Testing a 2-RDM bound against second-order perturbation theory: 6 electrons in 5 orbitals of 1,2,4,5-tetrazine with its C4–H8 bond stretched to 1.20 Å

1,2,4,5-tetrazine (C₂H₂N₄, SMILES c1nncnn1, with its heavy atoms numbered from the left), with its C4–H8 bond stretched from 1.08 to 1.20 Å. Bond lengths in Å: N2–N3, N5–N6 1.30; N3–C4, C4–N5, C1–N6 1.32. We keep 6 electrons in 5 localized RHF/6-31G orbitals, and freeze the other 36. Filled in the mean field: 1 = sp(N5), 2 = π(N2–N3–C4), 3 = π(C4–N5–N6). Empty: 4 = π*(C1–N6–N5), 5 = π*(N3–C4–N5).

H = Σ h_pq E_pq + ½ Σ (pq|rs)(E_pq E_rs − δ_qr E_ps), where E_pq = a_p†a_q + b_p†b_q, and a and b annihilate up and down electrons. Our bounds are for this finite model, defined by these rounded integrals, with h_pq = h_qp, (pq|rs) = (qp|rs) = (rs|pq) and all others zero. Repulsion integrals under 10 were replaced by their mean field. All energies are in millihartree.
h11 = −2726, h22 = −1955, h33 = −2413, h44 = −1726, h55 = −1865, h12 = −13, h13 = −7, h14 = 25, h15 = −55, h23 = −98, h24 = −25, h25 = 58, h34 = −262, h35 = −202, h45 = −176
(11|11) = 781, (11|22) = 220, (11|33) = 467, (11|44) = 371, (11|55) = 367, (22|22) = 442, (22|33) = 269, (22|44) = 258, (22|55) = 372, (33|33) = 442, (33|44) = 390, (33|55) = 372, (44|44) = 481, (44|55) = 293, (55|55) = 464
(13|13) = 37, (14|14) = 22, (15|15) = 23, (23|23) = 28, (24|24) = 30, (25|25) = 73, (34|34) = 86, (35|35) = 73, (45|45) = 40
(11|14) = −25, (11|15) = 34, (11|23) = 15, (11|24) = 22, (11|25) = −32, (11|34) = 115, (11|35) = 111, (11|45) = 105, (22|23) = 11, (22|24) = −50, (22|25) = 54, (22|35) = −35, (22|45) = −31, (33|15) = 10, (33|23) = 11, (33|24) = 27, (33|25) = −35, (33|34) = 47, (33|35) = 54, (33|45) = 65, (44|23) = −29, (44|24) = 52, (44|34) = −42, (44|35) = 51, (44|45) = 26, (55|23) = 51, (55|24) = −26, (55|25) = −30, (55|34) = 51, (55|35) = −30, (55|45) = 23
(13|14) = 26, (13|15) = 26, (14|15) = 18, (15|35) = 11, (23|24) = −12, (23|25) = −21, (23|34) = 24, (23|35) = −21, (24|25) = −22, (24|34) = −20, (24|35) = 14, (24|45) = 14, (25|34) = −10, (25|35) = 20, (25|45) = −24, (34|35) = 30, (34|45) = 33, (35|45) = 32

To see why a bound on the energy E of the lowest singlet is loose, we weaken the correlation. Let F = Σ ε_p n_p, where ε is the diagonal of the Fock matrix, and replace H by F + λ(H − F). Does the bound get the energy right to second order in λ, and which conditions make it do so? The variational 2-RDM (two-electron reduced density matrix) lower bound, or bootstrap, is a semidefinite program. Its unknowns are the one- and two-body moments (expectation values), and it minimizes ⟨H⟩ under conditions that the true state meets. The moments that it finds, the minimizer, need not be those of any state. They can be taken real, and averaged over spin rotations. We start with the sum rules ⟨N⟩ = 6, ⟨E_pq N⟩ = 6⟨E_pq⟩ and ⟨S²⟩ = 0, and with ⟨O†O⟩ ≥ 0 for every O that removes two electrons (the P condition), adds two (Q) or moves one (G). At each step we try further conditions, shortlist them by their results, and from that list keep the cheapest that gains at least three quarters as much as the best, as λ → 0 when we aim at weak coupling and otherwise at λ = 1.

For orbital 1, say, α1 = a1†a1, β1 = b1†b1, α1′ = 1 − α1, n1 = E11, m1 = 2 − n1, S1 is its spin, and z1 projects on zero occupation. A configuration lists the number of electrons in each orbital. The upper bound comes from a trial state, here the lowest singlet eigenvector, at −8857.263. Its main configurations, with their weights rounded down, are 22200 96.8%, 22020 0.74%, 20202 0.57%, 22002 0.34%, 20211 0.26%, 22011 0.24%. Numbers are computed in floating point unless they are called proved. Proved bounds are rounded outwards. Unproved energies and gains can be off by 1 in their last digit, as we round them so that they add up. Working uses the printed numbers, an expectation value given without working uses the unrounded moments, and a 0 may be a small number rounded.

The ε_p = h_pp + Σ_i [2(pp|ii) − (pi|pi)], summed over filled i, are −608, −563, −564, 174 and 188. The mean-field determinant has ⟨H⟩ = −8829.
Second-order perturbation theory lowers the energy by λ² times the sum over excitations of a squared matrix element divided by the rise in F. That is 86²/1476 ≈ 5.01 for 33→44, 73²/1502 ≈ 3.55 for 22→55, 73²/1504 ≈ 3.54 for 33→55, 2·30²/1490 ≈ 1.21 for 33→45, 4(14² − 14·(−10) + 10²)/1489 ≈ 1.17 for 23→45, 2·22²/1488 ≈ 0.65 for 22→45, 30²/1474 ≈ 0.61 for 22→44, 2·20²/1475 ≈ 0.54 for 23→44 and 1.75 for the rest, which add up to 18.03.

At λ = 1, ½ and ¼, the lowest singlet's energy less the determinant's, divided by λ², is −28.263, −21.774 and −19.694. The gaps that P, Q and G leave, divided by λ², are 1.931, 0.917 and 0.709. Their limit as λ → 0 comes from another semidefinite program, for the first- and second-order changes in the moments, and is 0.595. It isn't zero, so P, Q and G get even the second-order energy wrong.

Step 1. We aim at weak coupling, and look at λ = ¼, with the lowest eigenvector there as the trial state. We show a few of the moments, rounded, in units of 10⁻⁶. We mostly pick ones that differ a lot from the trial state's, or that a test below depends on.
moment | meaning | trial state | minimizer
z3 | π(C4–N5–N6) empty | 478 | 518
m2m3 | holes in π(N2–N3–C4) times holes in π(C4–N5–N6) | 126 | 417
m3n4 | holes in π(C4–N5–N6) times electrons in π*(C1–N6–N5) | 1255 | 1505
n4n5 | electrons in π*(C1–N6–N5) times electrons in π*(N3–C4–N5) | 185 | 530
S3·S5 | spin correlation of π(C4–N5–N6) and π*(N3–C4–N5) | −35 | 18
E43² | a pair from π(C4–N5–N6) to π*(C1–N6–N5) | −31578 | −34230
E52² | a pair from π(N2–N3–C4) to π*(N3–C4–N5) | −26451 | −29227
Against the trial state, the minimizer changes the terms of H that move no electrons by +0.046. Among the others, it saves most on moving a pair from π(C4–N5–N6) to π*(C1–N6–N5) (−0.057), then a pair from π(N2–N3–C4) to π*(N3–C4–N5) (−0.051), then two electrons from π(N2–N3–C4) to π*(C1–N6–N5) and π*(N3–C4–N5) (−0.021).
With K = n4 + n5 electrons excited, ⟨K(K − 1)⟩/⟨K⟩ would be 1 for double excitations alone. It is 1.00 in the trial state and 1.43 in the minimizer, whose excitations come in larger bunches.

To leading order, a double excitation's probability is the square of its amplitude, the moment that moves two electrons from given filled to given empty spin orbitals. So the sum of those squares, divided by half the number of excited electrons, should be at most 1 to that order. It is 0.998 in the trial state and 1.046 in the minimizer, which gets more amplitude than it pays for in excited electrons.

To find the numbered tests, we scan thousands of simple inequalities at the minimizer, and pick a few that it breaks, favouring short ones with a large estimated gain.

Erdahl's T2 condition is ⟨O†O + OO†⟩ ≥ 0 for any sum O of products of a creator followed by two annihilators. The three-body terms cancel.
(1) This tests the amplitude for moving two electrons from π(N2–N3–C4) and π*(C1–N6–N5) to π(C4–N5–N6) and π*(N3–C4–N5) with the T2 operators u = b3†a3a4, v = b2†a3a5 and w = b3†a2a5, writing (u,v) for ⟨u†v + vu†⟩.
(u,u) = ⟨α3β3′α4 + α3′β3α4′⟩ = ⟨α3′ − α3′β3′ − α3′α4 + β3′α4⟩ = 540 − 518 − 384 + 368 = 6
(v,v) = ⟨β2′α3α5 + β2α3′α5′⟩ = ⟨α3′ − β2′α3′ + β2′α5 − α3′α5⟩ = 540 − 114 + 275 − 262 = 439
(w,w) = ⟨α2β3′α5 + α2′β3α5′⟩ = ⟨α2′ − α2′β3′ − α2′α5 + β3′α5⟩ = 338 − 114 − 294 + 274 = 204
(u,v) = ⟨−a5†b3†b2a4⟩ = 102
(u,w) = ⟨a2†a5†a4a3⟩ = 23
(v,w) = ⟨−a3†b3†b2a2⟩ = −179
For O = 3u − v − w, (O,O) = 9(6) + 439 + 204 − 6(102) − 6(23) + 2(−179) = −411, which is impossible. The trial state gives 107.

T1 is like T2, but for products of three annihilators.
(2) This tests the amplitude for moving two electrons from π(N2–N3–C4) and π*(C1–N6–N5) to π(C4–N5–N6) and π*(N3–C4–N5) with the T1 operators u = b3a4a5, v = a2a4b4 and w = a3a4b5.
(u,u) = ⟨β3α4α5 + β3′α4′α5′⟩ = ⟨β3′ − β3′α4 − β3′α5 + α4α5⟩ = 540 − 368 − 274 + 108 = 6
(v,v) = ⟨α2α4β4 + α2′α4′β4′⟩ = ⟨α2′ − α2′α4 − α2′β4 + α4β4⟩ = 338 − 142 − 136 + 378 = 438
(w,w) = ⟨α3α4β5 + α3′α4′β5′⟩ = ⟨α3′ − α3′α4 − α3′β5 + α4β5⟩ = 540 − 384 − 274 + 157 = 39
(u,v) = ⟨−a5†b3†b4a2⟩ = 127
(u,w) = ⟨−a3†b5†b3a5⟩ = 12
(v,w) = ⟨a3†b5†b4a2⟩ = −102
For O = 2u − v − w, (O,O) = 4(6) + 438 + 39 − 4(127) − 4(12) + 2(−102) = −259, which is impossible. The trial state gives 49.

T2′ extends T2 by letting each of its two squares add its own single annihilators, on any of the same orbitals, to O. Braces limit O to some orbitals. Three sets in braces give the orbitals for each of O's three factors. Doublet or quartet limits O to that spin. We can ask that a few orbitals have a positive reduced density matrix, with only the electron numbers and spins that the other orbitals can complete. Its higher moments are new unknowns, shared with any other condition on those orbitals.
A condition's cost is its number of Lagrange multipliers: one for an equation or inequality, and r(r + 1)/2 for each spin block with r rows, which makes 1000 for P, Q and G.
Several candidates are chosen in advance, with each factor on all the filled or all the empty orbitals. They include two blocks of T2′ that we already expect, together, to get the second order right. To search for good orbitals for another condition, we estimate the gains of many choices at the λ that we look at, solve with up to three of the most promising, and list the best at that λ. Other candidates may just take the orbitals of a numbered test. In all we solve with 19 conditions, and list 13.
condition | cost | gap/λ² at 1 | at ½ | at ¼ | as λ → 0
(1) with any coefficients | 6 | 1.751 | 0.664 | 0.466 | 0.360
T2 on {4,5}†{1,2,3}{1,2,3} | 192 | 1.931 | 0.917 | 0.709 | 0.595
T1 on {2,3,4,5} | 220 | 0.669 | 0.385 | 0.288 | 0.251
T2′ on {1,2,3}†{4,5}{4,5} | 259 | 1.631 | 0.475 | 0.183 | 0.014
T2 on {2,3}†{4,5}{2,3,4} | 308 | 1.305 | 0.419 | 0.259 | 0.210
T2 on {4,5}†{1,2,3}{4,5} | 378 | 1.282 | 0.417 | 0.262 | 0.199
T2 on {2,4,5} | 423 | 1.494 | 0.539 | 0.382 | 0.385
T2′ on {4,5}†{1,2,3}{1,2,3} | 427 | 1.638 | 0.479 | 0.181 | 0.003
density matrix of {2,3,4,5} | 475 | 0.077 | 0.015 | 0.004 | 0.001
T2′ on {2,3}†{4,5}{2,3,4,5} | 583 | 1.141 | 0.372 | 0.224 | 0.177
T2′ on {1,2,3}†{4,5}{4,5} plus T2′ on {4,5}†{1,2,3}{1,2,3} | 686 | 1.522 | 0.450 | 0.174 | 0.000
doublet T1 | 820 | 0.148 | 0.024 | 0.008 | 0.005
T2 on {1,2,3}†{1,2,3}{4,5} | 837 | 1.250 | 0.361 | 0.175 | 0.102
The cheapest that gets the second order right, to these digits, is T2′ on {1,2,3}†{4,5}{4,5} plus T2′ on {4,5}†{1,2,3}{1,2,3}. We keep T2′ on {1,2,3}†{4,5}{4,5}.

Step 2. We aim at full strength, and look at λ = 1. The unit is now 10⁻⁴.
moment | meaning | trial state | minimizer
z2 | π(N2–N3–C4) empty | 95 | 109
m2m3 | holes in π(N2–N3–C4) times holes in π(C4–N5–N6) | 71 | 165
m2n5 | holes in π(N2–N3–C4) times electrons in π*(N3–C4–N5) | 354 | 446
n4n5 | electrons in π*(C1–N6–N5) times electrons in π*(N3–C4–N5) | 89 | 217
E52² | a pair from π(N2–N3–C4) to π*(N3–C4–N5) | −1520 | −1652
Against the trial state, the minimizer changes the terms of H that move no electrons by +2.73. Among the others, it saves most on moving a pair from π(N2–N3–C4) to π*(N3–C4–N5) (−0.96), then a pair from π(C4–N5–N6) to π*(C1–N6–N5) (−0.96), then a pair from π(C4–N5–N6) to π*(N3–C4–N5) (−0.52).
⟨K(K − 1)⟩/⟨K⟩ is 1.39, against 1.01 in the trial state.

(3) This tests the amplitude for moving an electron from π(N2–N3–C4) to π(C4–N5–N6) with the T2 operators u = b2†a2a4, v = b3†a2a3 and w = b3†a2a4.
(u,u) = ⟨α2β2′α4 + α2′β2α4′⟩ = ⟨α2′ − α2′β2′ − α2′α4 + β2′α4⟩ = 144 − 109 − 71 + 60 = 24
(v,v) = ⟨α2α3β3′ + α2′α3′β3⟩ = ⟨β3′ + α2′α3′ − α2′β3′ − α3′β3′⟩ = 185 + 35 − 47 − 151 = 22
(w,w) = ⟨α2β3′α4 + α2′β3α4′⟩ = ⟨α2′ − α2′β3′ − α2′α4 + β3′α4⟩ = 144 − 47 − 71 + 120 = 146
(u,v) = ⟨−a4†b3†b2a3⟩ = 2
(u,w) = ⟨b3†b2α2′ − b3†b2α4⟩ = −12 − 49 = −61
(v,w) = ⟨−a4†a3α2′ + a4†a3β3′⟩ = −(−7) + 20 = 27
For O = 2u − v + w, (O,O) = 4(24) + 22 + 146 − 4(2) + 4(−61) − 2(27) = −42, which is impossible. The trial state gives 23.1.

(4) This tests the amplitude for moving a pair from π(C4–N5–N6) to π*(N3–C4–N5) with the T1 operators u = a2a5b5, v = a3a5b5 and w = a2a3b3.
(u,u) = ⟨α2α5β5 + α2′α5′β5′⟩ = ⟨α2′ − α2′α5 − α2′β5 + α5β5⟩ = 144 − 118 − 105 + 134 = 55
(v,v) = ⟨α3α5β5 + α3′α5′β5′⟩ = ⟨α3′ − α3′α5 − α3′β5 + α5β5⟩ = 185 − 86 − 79 + 134 = 154
(w,w) = ⟨α2α3β3 + α2′α3′β3′⟩ = ⟨1 − α2′ − α3′ − β3′ + α2′α3′ + α2′β3′ + α3′β3′⟩ = 10000 − 144 − 185 − 185 + 35 + 47 + 151 = 9719
(u,v) = ⟨−a3†a2 + a3†a2α5 + a3†a2β5⟩ = −2 + (−26) + (−48) = −76
(u,w) = ⟨a5†b5†b3a3⟩ = −619
(v,w) = ⟨−a5†b5†b3a2⟩ = 293
For O = 19u + 7v + w, (O,O) = 361(55) + 49(154) + 9719 + 266(−76) + 38(−619) + 14(293) = −2516, which is impossible. The trial state gives 2748. Mixing in 2516/5264 ≈ 48% of the trial state would repair it, so alone it can close at most that much of the gap.

We solve with 10 conditions, and list 7.
condition | cost | gap/λ² at 1 | at ½ | at ¼ | as λ → 0
(4) alone | 1 | 1.602 | 0.475 | 0.183 | 0.014
quartet T1 | 55 | 1.631 | 0.475 | 0.183 | 0.014
T1 on {1,2,3}{4,5}{4,5} | 84 | 1.445 | 0.378 | 0.132 | 0.010
T1 on {1,2,3}{1,2,3}{4,5} | 192 | 1.334 | 0.375 | 0.146 | 0.011
quartet T2 on {2,3,4,5} | 300 | 0.253 | 0.065 | 0.026 | 0.002
T2 on {2,3,4} | 423 | 1.360 | 0.342 | 0.127 | 0.011
quartet T2 on {1,3,5}†{1,3,4,5}{2,3,4,5} | 465 | 0.564 | 0.195 | 0.087 | 0.007
We keep quartet T2 on {2,3,4,5}.

Step 3. We aim at full strength, and look at λ = 1.
moment | meaning | trial state | minimizer
m1m2 | holes in sp(N5) times holes in π(N2–N3–C4) | 0 | 13
m1n4 | holes in sp(N5) times electrons in π*(C1–N6–N5) | 20 | 34
m1n5 | holes in sp(N5) times electrons in π*(N3–C4–N5) | 23 | 37
E43 | an electron from π(C4–N5–N6) to π*(C1–N6–N5) | −279 | −281
E51E53 | electrons from sp(N5) to π*(N3–C4–N5) and from π(C4–N5–N6) to π*(N3–C4–N5) | −157 | −246
Against the trial state, the minimizer changes the terms of H that move no electrons by +0.615. Among the others, it saves most on moving two electrons from sp(N5) and π(C4–N5–N6) to π*(N3–C4–N5) (−0.197), then an electron from π(C4–N5–N6) to π*(C1–N6–N5) (−0.146), then a pair from π(C4–N5–N6) to π*(C1–N6–N5) (−0.084).

We solve with 7 conditions, and list 5.
condition | cost | gap/λ² at 1 | at ½ | at ¼ | as λ → 0
T1 on {1,2,3}{4,5}{4,5} | 84 | 0.253 | 0.065 | 0.026 | 0.002
T2′ on {4,5}†{1,2,3}{1,2,3} | 427 | 0.243 | 0.059 | 0.024 | 0.000
doublet T1 | 820 | 0.100 | 0.015 | 0.003 | 0.000
T2 on {1,2,3}†{1,2,3}{4,5} | 837 | 0.245 | 0.053 | 0.022 | 0.002
T2 on {3,4,5}†{2,3}{1,3,4,5} | 1266 | 0.209 | 0.054 | 0.022 | 0.002
The cheapest that gets the second order right, to these digits, is T2′ on {4,5}†{1,2,3}{1,2,3}. We keep doublet T1.

At λ = 1 the gap is now 0.100, and the error in the second-order energy has gone from 0.595 to 0.000. Leaving out each addition in turn would lose 0.009, 0.045 and 0.153 at λ = 1. For comparison, P, Q and G would leave 0.148 with all of T1 at a cost of 875, or 0.006 with all of T2′ at a cost of 10455.

For the conditions that we kept, the Lagrange multipliers write H as a constant plus terms with nonnegative expectation values (a sum-of-squares certificate, too long to print). Rounding them and the trial state, checking in exact arithmetic and rounding the result outwards proves −8857.363 ≤ E ≤ −8857.262.
Evaluating the certificate in the trial state shows where the remaining gap is, rounded so as to add up: 0.005 in P, 0.017 in Q, 0.037 in G, 0.009 in T2′ on {1,2,3}†{4,5}{4,5}, 0.008 in quartet T2 on {2,3,4,5} and 0.024 in doublet T1.